A particle in a polyiamond of 24 triangles

·· ·· ·· ▲A ▼B ·· ·· ··
▲C ▼D ▲E ▼F ▲G ▼H ▲I ··
▼J ▲K ▼L ▲M ▼N ▲O ▼P ▲Q
·· ▼R ▲S ▼T ▲U ▼V ▲W ▼X

These equilateral triangles of side 1 are joined along their common edges. Bound the lowest eigenvalue λ₁ of the continuum −∇² with hard walls. Which corners limit the accuracy?

Bounds are rounded outwards (lower ones down, upper ones up), and the tabulated levels μ are rounded down. Gaps come from the printed bounds.

The area is 6√3, so Faber–Krahn gives λ₁ ≥ 1.748. Along the three lattice directions, chord lengths ℓ are at most (4, 4, 4) in F; (4, 4, 3) in E, G, K, L, N, O, R and V; (4, 3, 3) in H, I, M, P, S, T and U. Each chord costs at least π²/ℓ², |∇ψ|² is 2/3 of the three squared derivatives' sum, and no triangle, listed or not, has a smaller Σ1/ℓ² than the first, so λ₁ ≥ (2π²/3)(1/16 + 1/16 + 1/16) ≥ 1.233.

Crouzeix–Raviart functions are linear on each triangle and match only at edge midpoints. Their lowest level μ obeys μu = 16u − 4s, where s sums u over the other edges of an edge's two triangles. By Collatz–Wielandt, the largest s/u for any positive u on the 29 inner edges bounds μ from below:

edge | u | s | s/u ≤
AB | 12 | 42 | 3.500
AF | 42 | 12 + 66 + 70 = 148 | 3.524
CD | 17 | 15 + 45 = 60 | 3.530
CJ | 15 | 17 + 34 = 51 | 3.400
DE | 45 | 17 + 66 + 76 = 159 | 3.534
EF | 66 | 42 + 45 + 76 + 70 = 233 | 3.531
EL | 76 | 45 + 66 + 67 + 90 = 268 | 3.527
FG | 70 | 42 + 66 + 51 + 86 = 245 | 3.500
GH | 51 | 70 + 86 + 24 = 180 | 3.530
GN | 86 | 70 + 51 + 96 + 86 = 303 | 3.524
HI | 24 | 51 + 33 = 84 | 3.500
IP | 33 | 24 + 60 + 30 = 114 | 3.455
JK | 34 | 15 + 67 + 35 = 117 | 3.442
KL | 67 | 76 + 34 + 35 + 90 = 235 | 3.508
KR | 35 | 34 + 67 + 22 = 123 | 3.515
LM | 90 | 76 + 67 + 96 + 77 = 316 | 3.512
MN | 96 | 86 + 90 + 77 + 86 = 339 | 3.532
MT | 77 | 90 + 96 + 41 + 45 = 272 | 3.533
NO | 86 | 86 + 96 + 60 + 62 = 304 | 3.535
OP | 60 | 33 + 86 + 62 + 30 = 211 | 3.517
OV | 62 | 86 + 60 + 40 + 33 = 219 | 3.533
PQ | 30 | 33 + 60 + 13 = 106 | 3.534
QX | 13 | 30 + 14 = 44 | 3.385
RS | 22 | 35 + 41 = 76 | 3.455
ST | 41 | 77 + 22 + 45 = 144 | 3.513
TU | 45 | 77 + 41 + 40 = 158 | 3.512
UV | 40 | 62 + 45 + 33 = 140 | 3.500
VW | 33 | 62 + 40 + 14 = 116 | 3.516
WX | 14 | 13 + 33 = 46 | 3.286

So μ ≥ 16 − 4×152/43 = 80/43, from NO. Liu's bound 1/λ₁ ≤ 1/μ + (0.1893h)² allows for what such functions miss on triangles of side h. With h = 1 it gives λ₁ ≥ 1.744. From above, take a continuous piecewise linear ψ with these values on the lattice with h = 1/2, where dots lie on the wall:

                 ·   ·   ·
               ·   1   ·
     ·   ·   ·   4   ·   ·   ·
   ·   4   7  10  10   8   5   ·
 ·   3   9  13  16  15  12   7   ·
   ·   6  12  16  18  16  12   6   ·
     ·   7  12  15  15  13   8   3   ·
       ·   5   8   9   8   6   3   ·
         ·   ·   ·   ·   ·   ·   ·

With Σψ² = 3664 and Σψψ′ = 9569 over neighbouring pairs, λ₁ ≤ 32(10992 − 9569)/(10992 + 9569) ≤ 2.215. On finer meshes, the same two methods give:

h | edges | μ | lower | upper | gap/upper | time
1/2 | 130 | 2.032 | 1.995 | 2.205 | 9.5% | 20 ms
1/4 | 548 | 2.0718 | 2.062 | 2.130 | 3.2% | 30 ms
1/8 | 2248 | 2.086 | 2.083 | 2.107 | 1.1% | 70 ms
1/16 | 9104 | 2.09144 | 2.0908 | 2.0990 | 0.39% | 0.6 s (also bounding λ₂ to λ₅)

The finest mesh also proves λ₂ ≥ ρ = 4.23. For a normalized trial state u of energy Λ < ρ and a field σ with div σ = −Λu, let η² = ∫|σ − ∇u|². Lehmann–Goerisch gives 1/λ₁ ≤ 1/Λ + ρη²/(Λ²(ρ − Λ)).

degree | triangles | η² | lower | upper Λ | gap/upper | time
2 | 96 | 0.013 | 2.078 | 2.1045 | 1.3% | 20 ms
4 | 96 | 0.0031 | 2.0906 | 2.0968 | 0.30% | 30 ms
2 | 160, graded | 0.0022 | 2.0924 | 2.09683 | 0.21% | 20 ms
4 | 224, graded | 1.5×10⁻⁵ | 2.094807 | 2.0948373 | 0.0014% | 50 ms

At a corner of angle θ, ψ grows as r to the power 180°/θ. With degree 4 and no grading, the small triangles that touch singular corners hold these shares of η²:

corner shared by | angle | exponent | share
ABFGH | 300° | 3/5 | 82.7%
ADEF | 240° | 3/4 | 16.5%
HI | 120° | 3/2 | 0.1%
RS | 120° | 3/2 | 0.1%
the other five together | – | – | 0.3%

The rest of the mesh holds 0.3%.